Extended Bose–Hubbard model on the honeycomb bilayer at filling 1

Each site of the infinite honeycomb bilayer (one layer directly above the other) holds any number of bosons, n = b†b. A site has 3 in-plane bonds and 1 interlayer bond.
H = −Σ_in-plane K_ij − ½ Σ_interlayer K_ij + 10 Σ_in-plane n_i n_j + 5 Σ_interlayer n_i n_j + Σ u_i, with K_ij = b_i†b_j + h.c. and u = 20n(n − 1).
Bound e, the lowest energy per site at mean density ⟨n⟩ = 1.

Bounds and percentage ranges are rounded outwards (lower ends down, upper ends up). Gaps and other percentages come from the printed numbers.

Anderson's bound writes H as a sum of overlapping cluster Hamiltonians h, each at least its lowest level. A chemical potential handles the density: replacing u by v = u − 34n shifts e by −34. Each h conserves N = Σ n, so small N can be diagonalized (levels at or near the minimum are rounded down, to certified floors). For the tail of large N, h is bounded by a sum of one-site floors, since ±K_ij ≤ n_i + n_j, and n_i n_j ≥ 0.
An in-plane bond has h = −K₁₂ + 10n₁n₂ + (2/7)(v₁ + v₂). On |1, 1⟩, |2, 0⟩ (symmetrized) it is [−66/7, −2; −2, −8]. For N = 0…4 the lowest levels are 0, −10.714, −10.8381, −0.269, 20.987. For whole n the floor is (40/7)n² − (115/7)n ≥ 10n − 30 on each end, so h ≥ 10N − 60, which is at least −10 from N = 5 on.
An interlayer bond has 1/2 times the h of an in-plane bond.
So e ≥ 34 + 3/2 × (−10.8381) + 1/2 × (−5.4191) ≥ 15.033.

Trial states bound e from above. The best Gutzwiller product of one-site states that was found has n = 1. On-site energy 0, neighbours' interaction 17.5 and hopping 0 give e ≤ 17.500. Products of clusters of 2 sites, holding 1/3 of the in-plane bonds, give 17.434. Those of 4 sites, holding 1/2 of the in-plane bonds, give 17.401. A pair gas starts from n = 1 everywhere, with energy 17.5. Exciting a bond to (|2, 0⟩ + |0, 2⟩)/√2 costs Δ = 30 and 35, with matrix element τ = 2 and 1 on in-plane and interlayer bonds. Let ψ be the square root of a distribution that excites disjoint bonds with weight y² each, y = 0.065 and 0.028. As ψ ≥ 0 and no off-diagonal element of H is positive, other hops can be dropped, and a bond that is excited with probability w adds at most w(Δ − 2τ/y). The monomer–dimer recursion gives w ≥ 0.004131 and 0.0007640. With 3/2 and 1/2 bonds per site that adds at most −0.209, so e ≤ 17.291.

In the table, a cluster's bonds first have equal weights within a class, each with its share of its ends. Then each u, n, K_ij and n_i n_j gets its own weight. The chemical potential is optimized for every entry. Sectors up to the listed N are certified one by one, on symmetric states, which hold the lowest level by Perron–Frobenius. A star is all the bonds at one site. An asterisk means that the tail's floor is reached, so a higher N could do better. Gaps from the reweighted bounds to 17.291 are relative to T = 0.409, the size of the retained hopping energy in the pair gas.
clusters | sites | N ≤ | states in the largest sector | e ≥ (equal) | e ≥ (reweighted) | gap | seconds
bonds | 2, 2 | 24 | 13 | 15.033 | 15.033 | 552% | 0.2
4-rings | 4 | 10 | 76 | 16.036 | 16.036 | 307% | 0.07
stars | 5 | 26 | 5575 | 17.083 | 17.212* | 19% | 5
two 4-rings on one bond | 6 | 31 | 94656 | 16.882 | 17.057* | 57% | 180

For the stars, leaving the weights of n or of u unoptimized gives 17.125 or 17.083. With all weights free, also making equivalent sites agree on every P(n) up to n = 4 gives 17.225. Thus 17.225 ≤ e ≤ 17.291, and the Gutzwiller bound is too high by 51% to 68% of T.

With the hopping scaled by s, using reweighted 4-rings:
s | e ≥ | Gutzwiller e ≤ | its largest |⟨b⟩|
1/4 | 17.388 | 17.500 | 0
1/2 | 17.072 | 17.500 | 0
3/4 | 16.604 | 17.500 | 0
5/4 | 15.409 | 17.500 | 0
3/2 | 14.743 | 17.500 | 0
2 | 13.340 | 17.498 | 0.20
As e is concave in s, the true hopping energy at s = 1 is at least (13.34 − 17.291)/1 = −3.951 and at most (17.291 − 17.388)/0.75 < −0.129.